Raising a lower bound a few operators at a time: 6 electrons in 6 orbitals of triplet diazirine with its N2–N3 bond stretched to 1.60 Å

Triplet diazirine (CH₂N₂, SMILES C1N=N1, with its heavy atoms numbered from the left), with its N2–N3 bond stretched from 1.37 to 1.60 Å. We keep 6 electrons in 6 localized ROHF/def2-SVP orbitals of the triplet, and freeze the other 16. Filled in the mean field: 1 = sp(N2), 2 = σ(N2–N3). Half filled: 3 = p(N2), 4 = p(N3). Empty: 5 = σ*(N2–N3), 6 = outer sp(N2). Outer orbitals lie beyond the valence shells.

Let a_p and b_p remove an up and a down electron from orbital p, and E_pq = a_p†a_q + b_p†b_q. Then H = Σ h_pq E_pq + ½ Σ (pq|rs) (E_pq E_rs − δ_qr E_ps) is defined by these rounded integrals, with h_pq = h_qp and (pq|rs) = (qp|rs) = (rs|pq). Any others are set to zero. That can drop small repulsion integrals, apart from their mean field, which we add to h. With that and the rounding, this H is only a model of the active space. Energies are in millihartree.
h11 = −3218, h22 = −3191, h33 = −2913, h44 = −2299, h55 = −2651, h66 = −1644, h12 = −197, h15 = −97, h16 = 489, h25 = −291, h26 = −77, h34 = 4, h56 = −65
(11|11) = 755, (11|22) = 468, (11|33) = 627, (11|44) = 269, (11|55) = 500, (11|66) = 592, (22|22) = 630, (22|33) = 486, (22|44) = 486, (22|55) = 606, (22|66) = 388, (33|33) = 665, (33|44) = 298, (33|55) = 503, (33|66) = 508, (44|44) = 665, (44|55) = 503, (44|66) = 246, (55|55) = 629, (55|66) = 411, (66|66) = 512
(12|12) = 39, (13|13) = 102, (15|15) = 56, (16|16) = 118, (23|23) = 22, (24|24) = 22, (25|25) = 187, (26|26) = 11, (34|34) = 3, (35|35) = 24, (36|36) = 33, (45|45) = 24, (56|56) = 16
(11|12) = 10, (11|15) = −25, (11|16) = −175, (11|25) = 167, (11|26) = 16, (11|34) = −16, (11|56) = 17, (22|12) = 39, (22|15) = 52, (22|16) = −81, (22|26) = 19, (22|34) = −7, (22|56) = 18, (33|12) = 19, (33|15) = 4, (33|16) = −150, (33|25) = 150, (33|26) = 15, (33|34) = −14, (33|56) = 15, (44|12) = 6, (44|15) = 40, (44|16) = −19, (44|25) = −150, (44|26) = 5, (44|34) = −14, (44|56) = 19, (55|12) = 23, (55|15) = 38, (55|16) = −103, (55|26) = 14, (55|34) = −14, (55|56) = 23, (66|12) = 2, (66|15) = −24, (66|16) = −108, (66|25) = 118, (66|26) = 11, (66|34) = −12, (66|56) = 10
(12|15) = 42, (12|16) = −3, (12|25) = 17, (12|34) = 2, (12|56) = −9, (13|14) = −6, (13|23) = 18, (13|24) = 8, (13|35) = 17, (13|36) = −32, (13|45) = −2, (13|46) = 3, (14|24) = −2, (14|36) = 2, (14|45) = 2, (15|16) = 6, (15|25) = −10, (15|26) = −5, (15|34) = 2, (15|56) = −11, (16|25) = −62, (16|26) = −10, (16|34) = 6, (16|56) = −19, (23|24) = 6, (23|35) = 21, (23|36) = −4, (23|45) = −3, (24|35) = 3, (24|45) = −21, (25|26) = 5, (25|56) = −3, (26|56) = 10, (35|36) = −6, (35|45) = −2, (36|46) = −2, (45|46) = 2

E₀ is the lowest energy of this finite-basis H for 6 electrons with total spin 1. ⟨H⟩ is linear in the moments γ_pq = ⟨E_pq⟩ and Γ(pq|rs) = ⟨E_pq E_rs⟩ − δ_qr γ_ps, the spin-free one- and two-electron reduced density matrices (RDMs). As H is real, we can take the state to be real, with γ_pq = γ_qp and Γ(pq|rs) = Γ(rs|pq) = Γ(qp|sr). Minimizing ⟨H⟩ over all values of the moments that meet a chosen set of necessary conditions is a semidefinite program, and gives a lower bound (the variational 2-RDM method, or bootstrap).

Our operators are the excitations E_pq, the triplet excitations M_pq = √6 b_p†a_q, the singlet pairs S_pq = b_q a_p + b_p a_q, the triplet pairs T_pq = √6 a_q a_p, the hole pairs S† and T†, and c_p = √2 a_p and c†. The square roots only clear fractions. Averaging a state over all directions of its spin leaves γ and Γ unchanged, so we always do so, for trial states too. Then γ and Γ determine the averages of our operators' products. Normal ordering gives
⟨E_pq†E_rs⟩ = δ_pr γ_qs + Γ(qp|rs)
⟨M_pq†M_rs⟩ = 3δ_pr γ_qs − Γ(qp|rs) − 2Γ(qs|rp)
⟨S_pq†S_rs⟩ = Γ(pr|qs) + Γ(ps|qr)
⟨T_pq†T_rs⟩ = Γ(pr|qs) − Γ(ps|qr)
For holes, add 2δ_pq w_rs + 2δ_rs w_pq − δ_ps w_rq − δ_rq w_ps to each Γ(pq|rs), where w = δ − γ.

The N-representability conditions that we impose are:
- Sum rules, two for the number of electrons and one for the total spin: Σ γ_pp = 6, Σ_r Γ(pq|rr) = 5γ_pq and Σ Γ(pq|qp) = −10.
- Box bounds: 0 ≤ γ_pp ≤ 2, 0 ≤ Γ(pp|qq) ≤ 4, and any other γ is within ±1 and Γ within ±2.
- ⟨A†A⟩ ≥ 0 for each single operator A above.
- The square O†O has ⟨O†O⟩ ≥ 0 for every real combination O of the operators in a chosen basis, so that their moment matrix ⟨A†B⟩ is positive semidefinite. It has a block for each type of operator, and the constant 1 counts as type E. Complete blocks give the P (S, T), Q (S†, T†) and G (E, M) conditions.

This H is small enough to diagonalize, so we do that first. To make a trial state, we take the main kets of the exact lowest state, and optimize and round their amplitudes. This trial state, which we don't normalize, gives an upper bound. In its kets, pq creates the singlet pair a_p†b_q† + a_q†b_p†, pp creates a_p†b_p†, and a lone p creates a_p†.
ψ = 50|11 22 3 4⟩ − 7|11 55 3 4⟩ − 2|11 34 2 5⟩ − 2|22 55 3 4⟩ − 2|22 66 3 4⟩ − |12 55 3 4⟩ + |13 22 4 5⟩ + |16 25 3 4⟩ − |22 36 1 4⟩
Its energy is U ≈ −11010.045, and its correlation energy, counted from its first ket, is 44. The orbitals hold 1.99, 1.96, 1.00, 1.00, 0.05 and 0.01 electrons, each rounded separately. By the gap we mean U minus the lower bound, and by a gain or loss a rise or fall of the lower bound. We also solve with complete blocks beforehand, and use that bound and E₀ to judge our progress and decide when to stop.

We start with the operators that come nearest to annihilating ψ, those whose ⟨A†A⟩ in ψ is under 0.1 times its average over all states with this number and spin:
Block E: all but the constant, E11, E22, E31, E32, E33, E41, E42, E44, E51, E52, E53, E54, E61, E62, E63 and E64
Block M: all but M31, M32, M33, M34, M41, M42, M43, M44, M51, M52, M53, M54, M61, M62, M63 and M64
Block S: all but S11, S12, S13, S14, S22, S23 and S24
Block S†: all but S35†, S36†, S45†, S46†, S55†, S56† and S66†
Block T: all but T12, T13, T14, T23, T24 and T34
Block T†: all but T34†, T35†, T36†, T45†, T46† and T56†
Block c: c5, c6
Block c†: c1†, c2†
The bound is then −14515.

At each step we look for single operators or small groups that would rule out the current minimizer, and shortlist them, mainly by cheap estimates that use ψ. We try each candidate by solving again, and keep the one that raises the bound most per operator. Those that we show or work through are picked afterwards: the winner, and a sample that favours large gains and violations. Choices are made before rounding, and ties or very near ties are broken arbitrarily. Gains, losses and computed bounds follow from the rounded gaps, so a very small gain or loss shows as zero. Moments, matrix entries, weights and other diagnostics are each rounded from unrounded values, so they can disagree in the last digits, or show as zero when small. Numbers are computed in floating point unless they are called proved. Proved bounds are rounded outwards, and the windows between them come from the printed numbers, as do percentages. By the minimizer we mean the optimal moments, taken near their analytic centre if they aren't unique.

The dual solution is a certificate: it writes ⟨H⟩ as the bound plus nonnegative terms, such as weighted squares. A term's slack is its value in ψ, so the slacks add up to the gap and show where the bound, or ψ, falls short. In a tight certificate, an operator's square can therefore have a large weight only if the operator nearly annihilates ψ. A certificate's split into squares isn't unique, so squares that we quote in different places can come from different splits.

Step 1. The gap is 3505. We try 31 candidates, and show 14.
Slack in each block or other part of the certificate, leaving out any that rounds to zero: box bounds 3435, single operators 33, E 12, M 8, S 3, S† 7, T 2, T† 5.
Terms with most slack, taking at most one from each block: 301(2 + Γ(25|33)) has 602; 299(2 − Γ(25|44)) has 598.
(a) The minimizer has Γ(15|15) = −2 (−0.08 in ψ; coefficient 56 in ⟨H⟩, counting every term with this moment), Γ(25|25) = −2 (−0.27 in ψ; coefficient 187 in ⟨H⟩), γ55 = 0.62 (0.05 in ψ), γ11 = 1.44, γ22 = 1.81, Γ(11|11) = 0.93, Γ(12|12) = 0.00, Γ(22|22) = 1.63 and Γ(55|55) = 0.45. For O = S55† + 0.9 S11† + 0.9 S22†,
⟨O†O⟩ = [4 − 4γ55 + 2Γ(55|55)] + 0.81[4 − 4γ11 + 2Γ(11|11)] + 0.81[4 − 4γ22 + 2Γ(22|22)] + 3.6Γ(15|15) + 3.6Γ(25|25) + 3.24Γ(12|12) = 2.42 + 0.08 + 0.02 − 7.20 − 7.20 + 0.00 = −11.88, against 2.7 in ψ.
Adding S55† would constrain Γ(25|25), Γ(15|15) and Γ(15|25), whose box-bound terms have slack 323 + 108 + 39 = 470. It gains 467.
(b) The minimizer has Γ(25|26) = −2 (0.00 in ψ; coefficient 10 in ⟨H⟩) and Γ(26|44) = 2 (0.00 in ψ; coefficient 10 in ⟨H⟩). For A = E26, B = E52, C = E33 and D = E44,
⟨A†A⟩ = γ66 + Γ(26|62) = 0.02
⟨A†B⟩ = Γ(25|26) = −2, ⟨B†B⟩ = γ22 + Γ(25|52) = 1.21
⟨A†C⟩ = Γ(26|33) = −2, ⟨B†C⟩ = Γ(25|33) = −2, ⟨C†C⟩ = γ33 + Γ(33|33) = 1.21
⟨A†D⟩ = Γ(26|44) = 2, ⟨B†D⟩ = Γ(25|44) = 2, ⟨C†D⟩ = Γ(33|44) = 1.65, ⟨D†D⟩ = γ44 + Γ(44|44) = 1.19
So O = A + 0.9B + 0.8C − 0.8D has ⟨O†O⟩ = −15, against 1.6 in ψ.
Adding E33, E44 and E52 would constrain Γ(25|33), Γ(25|44), Γ(25|25), Γ(16|33) and 8 more, whose box-bound terms have slack 602 + 598 + 323 + 293 + 712 = 2528. They gain 2518, and separately they gain 728, 761 and 612.
Gains from other candidates: E33 → 728; E33 and E52 → 1497; E44 → 761; E44 and E52 → 1546; E52 → 612; M33 → 318; M51 → 319; M51, M52 and M61 → 928; M52 → 390; M61 → 285; S13 → 259; S36† → 250.
We keep E33, E44 and E52.

In tables, O combines the new operators, and perhaps some already in the basis, so that its square has a negative average at the minimizer.

Step 2. The gap is 987. We try 29 candidates, and show 9.
The off-diagonal moments that lower the minimizer's energy most, relative to ψ, are Γ(11|25) = −1.56 (0.00 in ψ; coefficient 334 in ⟨H⟩), Γ(16|16) = −2 (−0.08 in ψ; coefficient 118 in ⟨H⟩) and Γ(11|16) = 0.57 (0.02 in ψ; coefficient −350 in ⟨H⟩).
The minimizer has Γ(24|45) = 2 (0.04 in ψ; coefficient −42 in ⟨H⟩) and Γ(24|35) = −2 (0.00 in ψ; coefficient 6 in ⟨H⟩). For A = T45, B = T24 and C = T23,
⟨A†A⟩ = Γ(44|55) − Γ(45|54) = 0.61
⟨A†B⟩ = Γ(24|45) − Γ(25|44) = 1.97, ⟨B†B⟩ = Γ(22|44) − Γ(24|42) = 2.57
⟨A†C⟩ = Γ(24|35) − Γ(25|34) = −2.32, ⟨B†C⟩ = Γ(22|34) − Γ(23|42) = 1.19, ⟨C†C⟩ = Γ(22|33) − Γ(23|32) = 4.51
So O = A − 0.6B + 0.5C has ⟨O†O⟩ = −2.7, against 1.8 in ψ.
Adding T23 and T24 would constrain Γ(24|45), Γ(23|35), Γ(23|36), Γ(23|45) and Γ(24|35), whose box-bound terms have slack 82 + 82 + 16 + 12 + 12 = 204. They gain 66, and separately they gain 23 and 32.
Other candidates:
add | O | ⟨O†O⟩ | in ψ | gain
E32 | E32 + E35 | −4.7 | 0.92 | 153
E61 | E61 − 0.9 E26 + 0.8 E16 | −5.6 | 1.9 | 284
M33 | M16 + 0.9 M33 | −6.9 | 2.3 | 278
M61 | M61 + 0.9 M26 − 0.8 M16 | −17 | 5.6 | 279
S11 | S11 + 0.7 S56 + 0.7 S66 | −10 | 3.8 | 350
S45† | S24† − 0.9 S45† | −4.0 | 0.73 | 114
S66† | S11† + S22† + S66† | −12 | 3.8 | 258
T35† | T35† + 0.8 T13† + 0.8 T23† | −7.3 | 2.9 | 139
We keep S11, which takes a singlet pair from sp(N2). The new certificate has S11 in the square of S66 + 0.47 S55 + 0.38 S11 − 0.28 S16 + …, with weight 77, and its cross terms with S11 supply all of the coefficient 118 of Γ(16|16) in ⟨H⟩.

Step 3. The gap is 637. We try 29 candidates, and show 7.
Slack by part: box bounds 548, E 38, M 3, S 36, S† 9, T† 3.
Terms with most slack: 64(2 − Γ(13|36)) has 127; 42(2 − Γ(24|45)) has 82; 42(2 + Γ(23|35)) has 82.
(a) The minimizer has Γ(23|36) = 2 (0.00 in ψ; coefficient −8 in ⟨H⟩) and Γ(23|35) = −2 (−0.04 in ψ; coefficient 42 in ⟨H⟩). For A = M33, B = M26 and C = M25,
⟨A†A⟩ = 3γ33 − 3Γ(33|33) = 2.40
⟨A†B⟩ = −2Γ(23|36) − Γ(26|33) = −4.01, ⟨B†B⟩ = 3γ66 − 2Γ(22|66) − Γ(26|62) = 0.03
⟨A†C⟩ = −2Γ(23|35) − Γ(25|33) = 4.13, ⟨B†C⟩ = 3γ56 − 2Γ(22|56) − Γ(25|62) = −0.03, ⟨C†C⟩ = 3γ55 − 2Γ(22|55) − Γ(25|52) = 0.33
So O = A + 0.9B − 0.8C has ⟨O†O⟩ = −11, against 2.9 in ψ.
Adding M33 would constrain Γ(13|36), Γ(23|35), Γ(13|35) and Γ(23|36), whose box-bound terms have slack 127 + 82 + 67 + 16 = 292. It gains 258.
(b) The minimizer has Γ(26|26) = −2 (0.00 in ψ; coefficient 11 in ⟨H⟩), γ22 = 1.82, γ66 = 0.09, Γ(22|66) = 0.16 and Γ(26|62) = −0.08. For O = M26 − 0.7 M62,
⟨O†O⟩ = [3γ66 − 2Γ(22|66) − Γ(26|62)] + 0.49[3γ22 − 2Γ(22|66) − Γ(26|62)] + 4.2Γ(26|26) = 0.03 + 2.56 − 8.40 = −5.81, against 2.9 in ψ.
Adding M62 would constrain Γ(16|26), Γ(26|26) and Γ(15|26), whose box-bound terms have slack 40 + 22 + 20 = 82. It gains 80.
Gains from other candidates: E31 → 227; M31 → 153; S12 → 64; S36† → 149; T13, T23 and T24 → 208.
We keep M33, which flips the spin in p(N2).

Step 4. The gap is 379. We try 24 candidates, and show 9.
Slack by part: box bounds 256, E 43, M 27, S 41, S† 8, T† 4.
(a) The minimizer has Γ(24|35) = −2 (0.00 in ψ; coefficient 6 in ⟨H⟩), γ22 = 1.79, γ55 = 0.22, Γ(24|42) = −0.86 and Γ(35|53) = −0.22. For O = E35 + 0.8 E42,
⟨O†O⟩ = [γ55 + Γ(35|53)] + 0.64[γ22 + Γ(24|42)] + 1.6Γ(24|35) = 0.00 + 0.60 − 3.20 = −2.60, against 0.65 in ψ.
Adding E42 would constrain Γ(24|45), Γ(13|24) and Γ(24|35), whose box-bound terms have slack 82 + 21 + 12 = 115. It gains 102.
(b) The minimizer has Γ(24|45) = 2 (0.04 in ψ; coefficient −42 in ⟨H⟩). For A = S24† and B = S45†,
⟨A†A⟩ = 2 − γ22 − γ44 + Γ(22|44) + Γ(24|42) = 0.00
⟨A†B⟩ = −γ25 + Γ(24|45) + Γ(25|44) = 2.24, ⟨B†B⟩ = 2 − γ44 − γ55 + Γ(44|55) + Γ(45|54) = 0.72
So O = A − 0.9B has ⟨O†O⟩ = −3.4, against 0.73 in ψ.
Adding S45† would constrain Γ(24|45), Γ(24|35) and Γ(14|45), whose box-bound terms have slack 82 + 12 + 8 = 102. It gains 106.
(c) The minimizer has Γ(23|45) = 2 (0.00 in ψ; coefficient −6 in ⟨H⟩), Γ(14|45) = −2 (−0.02 in ψ; coefficient 4 in ⟨H⟩), γ33 = 1.11, γ44 = 1.06, Γ(14|32) = 0.00, Γ(14|41) = −1.06, Γ(23|32) = −1.10 and Γ(45|54) = −0.17. For O = E54 + 0.8 E14 − 0.8 E23,
⟨O†O⟩ = [γ44 + Γ(45|54)] + 0.64[γ44 + Γ(14|41)] + 0.64[γ33 + Γ(23|32)] + 1.6Γ(14|45) − 1.6Γ(23|45) − 1.28Γ(14|32) = 0.89 + 0.00 + 0.01 − 3.20 − 3.20 + 0.00 = −5.50, against 1.0 in ψ.
Adding E54 would constrain Γ(24|45), Γ(23|45), Γ(13|45) and Γ(14|45), whose box-bound terms have slack 82 + 12 + 8 + 8 = 110. It gains 97.
Gains from other candidates: E31 → 55; M34 → 32; M61 → 64; M62 → 85; S22 → 29; S24 → 87.
We keep S45†, which puts a singlet pair into p(N3) and σ*(N2–N3).

Step 5. The gap is 272.8. We try 25 candidates, and show 11.
(a) The minimizer has Γ(26|26) = −2 (0.00 in ψ; coefficient 11 in ⟨H⟩), Γ(22|22) = 1.62 and Γ(66|66) = 0.11. For O = S66 + 0.7 S22,
⟨O†O⟩ = 2Γ(66|66) + 0.98Γ(22|22) + 2.8Γ(26|26) = 0.22 + 1.59 − 5.60 = −3.79, against 1.9 in ψ.
Adding S22 would constrain Γ(26|26), whose box-bound term has slack 22. It gains 29.4.
(b) The minimizer has Γ(13|24) = −2 (0.00 in ψ; coefficient 16 in ⟨H⟩), γ22 = 1.81, γ33 = 1.08, Γ(13|31) = −0.82 and Γ(24|42) = −0.83. For O = E13 + 0.8 E42,
⟨O†O⟩ = [γ33 + Γ(13|31)] + 0.64[γ22 + Γ(24|42)] + 1.6Γ(13|24) = 0.26 + 0.63 − 3.20 = −2.31, against 0.63 in ψ.
Adding E42 would constrain Γ(13|24), whose box-bound term has slack 22. It gains 28.0.
(c) The minimizer has γ66 = 0.12. For O = S22† + 0.6 S66†,
⟨O†O⟩ = [4 − 4γ22 + 2Γ(22|22)] + 0.36[4 − 4γ66 + 2Γ(66|66)] + 2.4Γ(26|26) = 0.00 + 1.35 − 4.80 = −3.45, against 1.5 in ψ.
Adding S66† would constrain Γ(16|26) and Γ(26|26), whose box-bound terms have slack 40 + 22 = 62. It gains 73.1.
Gains from other candidates: E62 → 80.0; M31 → 34.5; M34 → 31.8; M52 → 25.7; M61 → 64.6; M62 → 83.8; S14 → 18.8; S56† → 23.7.
We keep M62, which moves an electron from σ(N2–N3) to outer sp(N2) and flips its spin.

Step 6. The gap is 189.0. We try 24 candidates, and show 7.
Slack by part: box bounds 72, E 37, M 28, S 35, S† 13, T† 4.
Off the diagonal, the energy is lowered most by Γ(11|25) = −0.39 (0.00 in ψ; coefficient 334 in ⟨H⟩), Γ(25|25) = −0.60 (−0.27 in ψ; coefficient 187 in ⟨H⟩) and Γ(13|24) = −2 (0.00 in ψ; coefficient 16 in ⟨H⟩).
add | O | ⟨O†O⟩ | in ψ | gain
E31 | E31 − 0.8 E45 + 0.8 E46 | −5.4 | 1.0 | 51.6
E32 | E14 − 0.8 E32 | −2.7 | 0.63 | 49.4
E42 | E13 + 0.8 E42 | −2.3 | 0.63 | 27.9
M34 | M34 + 0.8 M15 − 0.8 M16 | −11 | 2.0 | 31.9
S14 | S36 + 0.8 S14 | −2.6 | 0.64 | 18.8
S36† | S14† + 0.9 S36† | −2.8 | 0.81 | 19.3
T34† | T12† + 0.9 T34† | −5.9 | 1.6 | 31.4
We keep E31, which moves an electron from sp(N2) to p(N2). The new certificate has E31 in the square of E36 − 0.61 E35 − 0.61 E24 − 0.49 E31 + …, with weight 27, and its cross terms with E31 supply all of the coefficient 16 of Γ(13|24) in ⟨H⟩.

If a square averages to −v at the minimizer, forcing it up to zero should raise the bound by about kv²/2, where k is its stiffness. A new operator often gains more than that, since it allows other squares too. One extra solve gives the stiffness of every square: 1/k = gᵀ(∇²Φ)⁻¹g, where g is the gradient of that average with respect to the independent moments, and Φ = −μ Σ log det is the interior-point solver's barrier, summed over the blocks and scalar inequalities, at the central path's point with μ = gap/200. These estimates can be a poor guide, so we leave them out at steps where box bounds account for much of the gap.

Step 7. The gap is 137.4. We try 24 candidates, and show 11.
(a) The minimizer has Γ(23|45) = 2 (0.00 in ψ; coefficient −6 in ⟨H⟩), γ22 = 1.80, γ55 = 0.22, Γ(23|32) = −1.07 and Γ(45|54) = −0.17. For O = E45 − 0.8 E32,
⟨O†O⟩ = [γ55 + Γ(45|54)] + 0.64[γ22 + Γ(23|32)] − 1.6Γ(23|45) = 0.05 + 0.47 − 3.20 = −2.68, against 0.65 in ψ.
Adding E32 would give the enlarged matrix the lowest eigenvalue −1.8, whose eigenvector's square has stiffness 54, which suggests a gain of 87. It gains 24.4.
(b) The minimizer has Γ(14|36) = −2 (0.00 in ψ; coefficient 4 in ⟨H⟩), γ33 = 1.07, γ66 = 0.09, Γ(11|66) = 0.00, Γ(16|34) = −0.14, Γ(16|61) = 0.00, Γ(33|44) = 1.02 and Γ(34|43) = −0.72. For O = M16 − 0.8 M43,
⟨O†O⟩ = [3γ66 − 2Γ(11|66) − Γ(16|61)] + 0.64[3γ33 − 2Γ(33|44) − Γ(34|43)] + 1.6[2Γ(14|36) + Γ(16|34)] = 0.27 + 1.21 − 6.62 = −5.14, against 1.3 in ψ.
Adding M43 would give eigenvalue −3.2 and stiffness 4.7, so we expect 24. It gains 7.7.
(c) The minimizer has Γ(11|25) = −0.37 (0.00 in ψ; coefficient 334 in ⟨H⟩), Γ(11|11) = 1.55 (1.99 in ψ), Γ(11|44) = 2.08 (1.99 in ψ), γ11 = 1.77, γ44 = 1.04, Γ(25|44) = 0.03, Γ(25|52) = 0.00 and Γ(44|44) = 0.10. For O = E44 − 0.6 E11 − 0.6 E25,
⟨O†O⟩ = [γ44 + Γ(44|44)] + 0.36[γ11 + Γ(11|11)] + 0.36[γ55 + Γ(25|52)] − 1.2Γ(11|44) − 1.2Γ(25|44) + 0.72Γ(11|25) = 1.14 + 1.20 + 0.08 − 2.50 − 0.04 − 0.27 = −0.39, against 0.058 in ψ.
Adding E11 would give eigenvalue −0.38 and stiffness 110, so we expect 7.9. It gains 29.3.
Gains from other candidates: E63 → 8.1; M34 → 12.6; M54 → 9.5; S24 → 9.7; S35† → 13.9; S46† → 8.4; S55† → 25.2; T35† → 11.8.
We keep E11, which counts the electrons in sp(N2). To see why E44 and E11 go together, note that E44|11 22 3 4⟩ = 0.5 E11|11 22 3 4⟩. So this ket of ψ is annihilated by E44 − 0.5 E11. Its square averages to 0.004 in ψ, against 1.0 for E44 alone. The new certificate has E11 in the square of E44 − 0.66 E25 − 0.47 E66 − 0.4 E11 − 0.25 E52 + …, with weight 151, and its cross terms with E11 supply 108 of the coefficient 334 of Γ(11|25) in ⟨H⟩.

Step 8. The gap is 108.1. We try 24 candidates, and show 10.
Slack by part: box bounds 20, E 33, M 20, S 20, S† 14, T† 1.
Terms with most slack: the square of E25 − 0.58 E44 − 0.57 E16 + 0.37 E52 + … with weight 249 has 24; the square of S66 + 0.51 S55 + 0.25 S11 + 0.15 S26 + … with weight 114 has 18; the square of M25 − 0.98 M16 + 0.76 M66 + 0.55 M55 + … with weight 25 has 13.
(a) The minimizer has Γ(22|22) = 1.71 (1.95 in ψ), Γ(25|25) = −0.56 (−0.27 in ψ; coefficient 187 in ⟨H⟩), γ22 = 1.85, γ55 = 0.15 and Γ(55|55) = 0.10. For O = S22† + 0.3 S55†,
⟨O†O⟩ = [4 − 4γ22 + 2Γ(22|22)] + 0.09[4 − 4γ55 + 2Γ(55|55)] + 1.2Γ(25|25) = 0.02 + 0.32 − 0.67 = −0.33, against 0.10 in ψ.
Adding S55† would give eigenvalue −0.47 and stiffness 150, so we expect 17. It gains 22.1.
(b) The minimizer has Γ(23|45) = 2 (0.00 in ψ; coefficient −6 in ⟨H⟩), Γ(22|44) = 1.86, Γ(24|42) = −0.80, Γ(25|43) = −0.03, Γ(33|55) = 0.19 and Γ(35|53) = −0.15. For O = S35 − 0.8 S24,
⟨O†O⟩ = [Γ(33|55) + Γ(35|53)] + 0.64[Γ(22|44) + Γ(24|42)] − 1.6[Γ(23|45) + Γ(25|43)] = 0.04 + 0.68 − 3.15 = −2.43, against 0.65 in ψ.
Adding S24 would give eigenvalue −1.5 and stiffness 58, so we expect 65. It gains 14.1.
(c) The minimizer has Γ(23|32) = −0.99 and Γ(45|54) = −0.15. For O = E45 − 0.8 E32,
⟨O†O⟩ = [γ55 + Γ(45|54)] + 0.64[γ22 + Γ(23|32)] − 1.6Γ(23|45) = 0.00 + 0.55 − 3.20 = −2.65, against 0.65 in ψ.
Adding E32 would give eigenvalue −1.7 and stiffness 69, so we expect 100. It gains 17.9.
Gains from other candidates: E22 → 10.8; E42 → 7.4; E63 → 8.1; M34 → 11.8; M43 → 7.7; M54 → 7.8; T13 → 6.5.
We keep S55†, which puts a singlet pair into σ*(N2–N3). Note that S22†|11 55 3 4⟩ = S55†|11 22 3 4⟩. These kets have amplitudes −7 and 50 in ψ, so they cancel in S22† + 0.14 S55†. Its square averages to 0.00018 in ψ, against 0.076 for S22† alone. The new certificate has S55† in the square of S22† + 0.61 S11† + 0.26 S55† + 0.15 S12† + …, with weight 63, and its cross terms with S55† supply 64 of the coefficient 187 of Γ(25|25) in ⟨H⟩.

Step 9. The gap is 86.0. We try 24 candidates, and show 10.
(a) The minimizer has Γ(23|45) = 2 (0.00 in ψ; coefficient −6 in ⟨H⟩), γ22 = 1.88, γ55 = 0.12, Γ(23|32) = −0.97 and Γ(45|54) = −0.12. For O = E45 − 0.8 E32,
⟨O†O⟩ = [γ55 + Γ(45|54)] + 0.64[γ22 + Γ(23|32)] − 1.6Γ(23|45) = 0.00 + 0.58 − 3.20 = −2.62, against 0.65 in ψ.
Adding E32 would give eigenvalue −1.7 and stiffness 86, so we expect 124, except that a gain can't exceed the gap. It gains 19.1.
(b) The minimizer has γ44 = 1.02, Γ(22|55) = 0.02, Γ(25|43) = −0.05, Γ(25|52) = 0.00, Γ(33|44) = 1.00 and Γ(34|43) = −0.87. For O = M25 + 0.8 M34,
⟨O†O⟩ = [3γ55 − 2Γ(22|55) − Γ(25|52)] + 0.64[3γ44 − 2Γ(33|44) − Γ(34|43)] − 1.6[2Γ(23|45) + Γ(25|43)] = 0.32 + 1.24 − 6.32 = −4.76, against 1.4 in ψ.
Adding M34 would give eigenvalue −3.0 and stiffness 21, so we expect 95, except that a gain can't exceed the gap. It gains 11.7.
Gains from other candidates: E22 → 8.1; E61 → 13.9; M32 → 9.1; M41 → 6.0; M43 → 8.0; S24 → 12.4; S35† → 16.6; T46† → 6.5.
We keep E32, which moves an electron from σ(N2–N3) to p(N2).

Step 10. The gap is 66.9. We try 24 candidates, and show 10.
(a) The minimizer has Γ(14|36) = −2 (0.00 in ψ; coefficient 4 in ⟨H⟩). For A = S13† and B = S46†,
⟨A†A⟩ = 2 − γ11 − γ33 + Γ(11|33) + Γ(13|31) = 0.00
⟨A†B⟩ = Γ(14|36) + Γ(16|34) = −2.01, ⟨B†B⟩ = 2 − γ44 − γ66 + Γ(44|66) + Γ(46|64) = 0.94
So O = A + 0.8B has ⟨O†O⟩ = −2.6, against 0.64 in ψ.
Adding S46† would give eigenvalue −1.6 and stiffness 47, so we expect 60. It gains 7.9.
(b) The minimizer has Γ(14|36) = −2 (0.00 in ψ; coefficient 4 in ⟨H⟩), Γ(11|33) = 1.91, Γ(13|31) = −0.97, Γ(16|34) = −0.01, Γ(44|66) = 0.03 and Γ(46|64) = −0.03. For O = S46 + 0.8 S13,
⟨O†O⟩ = [Γ(44|66) + Γ(46|64)] + 0.64[Γ(11|33) + Γ(13|31)] + 1.6[Γ(14|36) + Γ(16|34)] = 0.00 + 0.60 − 3.22 = −2.62, against 0.64 in ψ.
Adding S13 would give eigenvalue −1.6 and stiffness 47, so we expect 60. It gains 9.4.
(c) The minimizer has Γ(16|25) = 0.29 (0.08 in ψ; coefficient −124 in ⟨H⟩) and Γ(16|16) = −0.29 (−0.08 in ψ; coefficient 118 in ⟨H⟩). For A = E16, B = E25, C = E52 and D = E61,
⟨A†A⟩ = γ66 + Γ(16|61) = 0.045
⟨A†B⟩ = Γ(16|52) = −0.055, ⟨B†B⟩ = γ55 + Γ(25|52) = 0.11
⟨A†C⟩ = Γ(16|25) = 0.29, ⟨B†C⟩ = Γ(25|25) = −0.39, ⟨C†C⟩ = γ22 + Γ(25|52) = 1.90
⟨A†D⟩ = Γ(16|16) = −0.29, ⟨B†D⟩ = Γ(16|25) = 0.29, ⟨C†D⟩ = Γ(16|52) = −0.06, ⟨D†D⟩ = γ11 + Γ(16|61) = 1.95
So O = A − 0.7B − 0.3C + 0.2D has ⟨O†O⟩ = −0.10, against 0.090 in ψ.
Adding E61 would give eigenvalue −0.083 and stiffness 2000, so we expect 6.9. It gains 14.8.
Gains from other candidates: E41 → 8.4; M41 → 5.8; M43 → 8.1; M61 → 7.3; M63 → 7.0; S24 → 1.7; T46† → 6.1.
We keep E61, which moves an electron from sp(N2) to outer sp(N2). The new certificate has E61 in the square of E16 − 0.49 E25 + 0.35 E44 + 0.14 E61 + …, with weight 273, and its cross terms with E61 supply −37 of the coefficient −124 of Γ(16|25) in ⟨H⟩.

Step 11. The gap is 52.1. We try 24 candidates, and show 8.
Terms with most slack: 4.0(2 + Γ(14|36)) has 8; the square of E16 − 0.96 E25 + 0.66 E44 − 0.38 E33 + … with weight 163 has 7; the square of S24† − 0.31 S45† − 0.13 S23† − 0.09 S14† + … with weight 69 has 6.
(a) The minimizer has Γ(33|55) = 0.128 (0.05 in ψ), γ22 = 1.89, γ33 = 0.999, γ55 = 0.10, Γ(22|22) = 1.88, Γ(22|33) = 1.934, Γ(22|55) = 0.02, Γ(33|33) = 0.010 and Γ(55|55) = 0.04. For O = E33 − 0.6 E55 − 0.5 E22,
⟨O†O⟩ = [γ33 + Γ(33|33)] + 0.36[γ55 + Γ(55|55)] + 0.25[γ22 + Γ(22|22)] − 1.2Γ(33|55) − Γ(22|33) + 0.6Γ(22|55) = 1.009 + 0.050 + 0.943 − 0.154 − 1.934 + 0.012 = −0.074, against 0.0037 in ψ.
Adding E22 would give eigenvalue −0.090 and stiffness 570, so we expect 2.3. It gains 7.5.
(b) The minimizer has Γ(15|26) = 0.31 (−0.04 in ψ; coefficient −10 in ⟨H⟩), γ11 = 1.95, γ66 = 0.027, Γ(15|51) = −0.09 and Γ(26|62) = −0.016. For O = E26 − 0.2 E51,
⟨O†O⟩ = [γ66 + Γ(26|62)] + 0.04[γ11 + Γ(15|51)] − 0.4Γ(15|26) = 0.011 + 0.074 − 0.124 = −0.039, against 0.094 in ψ.
Adding E51 would give eigenvalue −0.065 and stiffness 200, so we expect 0.4. It gains 2.5.
(c) The minimizer has Γ(14|36) = −2 (0.00 in ψ; coefficient 4 in ⟨H⟩), Γ(11|33) = 1.91, Γ(13|31) = −0.95, Γ(16|34) = 0.00, Γ(44|66) = 0.02 and Γ(46|64) = −0.02. For O = S46 + 0.8 S13,
⟨O†O⟩ = [Γ(44|66) + Γ(46|64)] + 0.64[Γ(11|33) + Γ(13|31)] + 1.6[Γ(14|36) + Γ(16|34)] = 0.00 + 0.61 − 3.20 = −2.59, against 0.64 in ψ.
Adding S13 would give eigenvalue −1.6 and stiffness 63, so we expect 81, except that a gain can't exceed the gap. It gains 9.1.
Gains from other candidates: E63 → 8.0; M43 → 8.1; M61 → 4.4; S12 → 1.3; S46† → 7.9.
We keep S13, which takes a singlet pair from sp(N2) and p(N2).

Step 12. The gap is 43.0. We try 26 candidates, and show 8.
Off the diagonal, the energy is lowered most by γ25 = 0.07 (0.00 in ψ; coefficient −582 in ⟨H⟩), Γ(25|25) = −0.40 (−0.27 in ψ; coefficient 187 in ⟨H⟩) and Γ(25|44) = 0.08 (0.00 in ψ; coefficient −300 in ⟨H⟩).
add | lowest eigenvector of the enlarged matrix | eigenvalue −v | eigenvector's square in ψ | k | kv²/2 | gain
1 | 0.5 E33 + 0.3 E25 + 0.2 E66 − 0.7 + … | −0.018 | 0.0050 | 19000 | 3.1 | 6.4
E42 | 0.8 E45 − 0.5 E35 − 0.3 E42 − 0.2 E13 + … | −0.14 | 0.11 | 330 | 3.2 | 5.2
M43 | 0.7 M22 + 0.4 M25 + 0.3 M16 − 0.1 M43 + … | −0.024 | 0.068 | 150 | <0.1 | 0.4
M52 | 0.7 M16 − 0.6 M25 + 0.2 M52 + 0.1 M33 + … | −0.23 | 0.15 | 44 | 1.2 | 3.3
M52, M61 | 0.7 M16 − 0.7 M25 + 0.2 M52 − 0.1 M61 + … | −0.35 | 0.20 | 19 | 1.2 | 5.6
S12 | 0.9 S56 + 0.3 S55 − 0.2 S12 + 0.2 S66 + … | −0.089 | 0.082 | 130 | 0.5 | 1.3
S22 | 0.9 S55 − 0.3 S25 + 0.3 S66 + 0.2 S22 + … | −0.15 | 0.038 | 420 | 4.7 | 4.9
S66† | 0.9 S11† + 0.4 S22† + 0.2 S55† + 0.1 S66† + … | −0.048 | 0.042 | 1600 | 1.8 | 3.5
We keep the constant.

Step 13. The gap is 36.6. We try 26 candidates, and show 7.
Slack by part: E 12.6, M 7.6, S 4.1, S† 11.8, T 0.5.
add | eigenvector | −v | in ψ | k | kv²/2 | gain
E42 | 0.9 E45 − 0.3 E35 − 0.3 E42 − 0.1 E32 + … | −0.11 | 0.089 | 320 | 1.9 | 3.9
E53 | 0.9 E23 + 0.3 E24 + 0.2 E53 + 0.2 E13 + … | −0.043 | 0.047 | 140 | 0.1 | 1.3
M52 | 0.7 M16 − 0.7 M25 + 0.2 M52 + 0.1 M33 + … | −0.20 | 0.11 | 75 | 1.5 | 4.5
M52, M61 | 0.7 M25 − 0.7 M16 − 0.2 M52 + 0.1 M61 + … | −0.32 | 0.17 | 30 | 1.5 | 6.9
S23 | 0.8 S45 + 0.5 S35 + 0.2 S23 − 0.09 S36 + … | −0.017 | 0.049 | 89 | <0.1 | 0.0
S24 | S45 − 0.3 S24 + 0.08 S36 + … | −0.10 | 0.077 | 560 | 2.8 | 2.8
S66† | 0.8 S11† + 0.5 S22† − 0.3 S12† + 0.1 S66† + … | −0.052 | 0.044 | 1600 | 2.2 | 3.7
We keep M52, which moves an electron from σ(N2–N3) to σ*(N2–N3) and flips its spin. Note that M25|11 55 3 4⟩ = −M52|11 22 3 4⟩. These kets have amplitudes −7 and 50 in ψ, so they cancel in M25 − 0.14 M52. Its square averages to 0.0090 in ψ, against 0.12 for M25 alone. The new certificate has M52 in the square of M25 + 0.43 M15 + 0.41 M22 − 0.16 M52 + …, with weight 53, and its cross terms with M52 supply 50 of the coefficient 187 of Γ(25|25) in ⟨H⟩.

Step 14. The gap is 32.1. We try 24 candidates, and show 8.
Off the diagonal, the energy is lowered most by γ16 = −0.003 (0.019 in ψ; coefficient 978 in ⟨H⟩), Γ(25|25) = −0.35 (−0.27 in ψ; coefficient 187 in ⟨H⟩), Γ(16|16) = −0.18 (−0.08 in ψ; coefficient 118 in ⟨H⟩) and Γ(24|45) = 0.30 (0.04 in ψ; coefficient −42 in ⟨H⟩).
add | eigenvector | −v | in ψ | k | kv²/2 | gain
E42 | 0.9 E45 − 0.3 E35 − 0.3 E42 − 0.2 E13 + … | −0.11 | 0.090 | 240 | 1.5 | 3.9
E54 | 0.7 E24 + 0.6 E23 − 0.3 E54 − 0.2 E45 + … | −0.046 | 0.076 | 130 | 0.1 | 1.3
M31 | 0.8 M36 − 0.4 M46 + 0.3 M24 + 0.07 M31 + … | −0.014 | 0.028 | 1100 | 0.1 | 0.3
M44 | 0.9 M25 + 0.2 M22 + 0.2 M44 − 0.2 M16 + … | −0.13 | 0.10 | 4.1 | <0.1 | 3.2
M61 | 0.9 M16 − 0.4 M26 − 0.09 M61 + 0.09 M33 + … | −0.042 | 0.045 | 1300 | 1.1 | 2.4
S24 | 0.9 S45 − 0.3 S24 + 0.1 S35 + 0.1 S36 + … | −0.10 | 0.075 | 560 | 2.8 | 3.1
S36† | 0.9 S13† − 0.3 S14† + 0.2 S24† − 0.2 S36† + … | −0.032 | 0.033 | 2200 | 1.1 | 2.3
S66† | 0.7 S11† + 0.6 S22† − 0.2 S12† + 0.1 S66† + … | −0.051 | 0.042 | 1700 | 2.2 | 3.9
We keep E42, which moves an electron from σ(N2–N3) to p(N3). The new certificate has E42 in the square of E45 − 0.36 E13 − 0.32 E35 − 0.22 E42 + …, with weight 51, and its cross terms with E42 supply −22 of the coefficient −42 of Γ(24|45) in ⟨H⟩.

Steps 15 to 21, showing only what we keep:
step | gap | add | O | ⟨O†O⟩ | in ψ | gain
15 | 28.16 | S66† | S11† + 0.9 S22† + 0.2 S55† + 0.2 S66† | −0.074 | 0.11 | 3.97
16 | 24.19 | S36† | S13† − 0.2 S36† | −0.022 | 0.038 | 2.09
17 | 22.10 | E51 | E15 − 0.4 E25 + 0.3 E43 − 0.1 E52 + 0.08 E51 | −0.0084 | 0.0055 | 1.38
18 | 20.72 | M44 | M25 − 0.2 M52 + 0.13 M44 − 0.1 M33 | −0.038 | 0.053 | 1.22
19 | 19.50 | S35† | S23† + 0.1 S35† | −0.010 | 0.023 | 1.00
20 | 18.50 | M61 | M16 + 0.1 M33 − 0.06 M61 | −0.011 | 0.023 | 0.88
21 | 17.62 | E54 | E24 − 0.7 E14 + 0.7 E23 − 0.2 E54 | −0.026 | 0.056 | 0.83

With 23 operators added, the bound is −11026.84 and the gap is 16.79. We stop here to keep the program small.

To judge what completing one block would gain, we can add up kv²/2 over the negative eigenvectors that it would have at the last minimizer:
block | lowest eigenvalue | Σ kv²/2 | gain
E | −0.021 | 0.73 | 1.48
M | −0.027 | 0.53 | 0.89
S | −0.053 | 0.58 | 1.12
S† | −0.0080 | 0.15 | 0.40
T | −0.0065 | 0.05 | 0.16
T† | −0.0039 | 0.02 | 0.04
Completing every block, which gives all of P, Q and G, would leave a gap of 14.35. Adding the T1 and T2 conditions as well, ⟨O†O + OO†⟩ ≥ 0 for every cubic O, would leave 2.930.

To see which of the first 18 choices still matter, we take each out of the final basis in turn:
operators | gain when added | loss if removed now
E33, E44, E52 | 2518 | 1017
S11 | 350 | 0.28
M33 | 258 | 3.81
S45† | 106 | 0.01
M62 | 83.8 | 0.14
E31 | 51.6 | 0.73
E11 | 29.3 | 8.80
S55† | 22.1 | 7.06
E32 | 19.1 | 1.10
E61 | 14.8 | 9.83
S13 | 9.1 | 7.88
1 | 6.4 | 5.44
M52 | 4.5 | 3.52
E42 | 3.9 | 1.22
S66† | 3.97 | 2.02
S36† | 2.09 | 1.67
E51 | 1.38 | 1.90
M44 | 1.22 | 1.40

The sum-of-squares certificate for the conditions that we chose, rounded to rational numbers and verified in exact arithmetic, proves E₀ ≥ −11026.84. These are some of its main squares:
weight | operator | slack
416 | E16 − 0.19 E25 + 0.14 E44 − 0.14 E26 + … | 1.4
258 | E25 − 0.49 E44 + 0.42 E11 − 0.72 + … | 1.4
135 | E66 + 0.84 E11 + 0.79 E33 − 2.91 + … | 0.9
91 | S11† + 0.32 S22† + 0.29 S25† + 0.26 S33† + … | 0.7
75 | M16 − 0.25 M15 − 0.21 M25 + 0.21 M11 + … | 1.0
62 | M25 + 0.26 M22 + 0.25 M55 − 0.23 M12 + … | 1.0
Since E16 takes an electron from the nearly empty outer sp(N2), it nearly annihilates ψ, and its square averages to only 0.0066 there.

With the trial state, we have proved −11026.84 ≤ E₀ ≤ −11010.04, a window of 16.80, or 38% of ψ's correlation energy. Our earlier diagonalization gave E₀ ≈ −11011.96, so the lower bound is off by 14.88 and the upper by 1.92.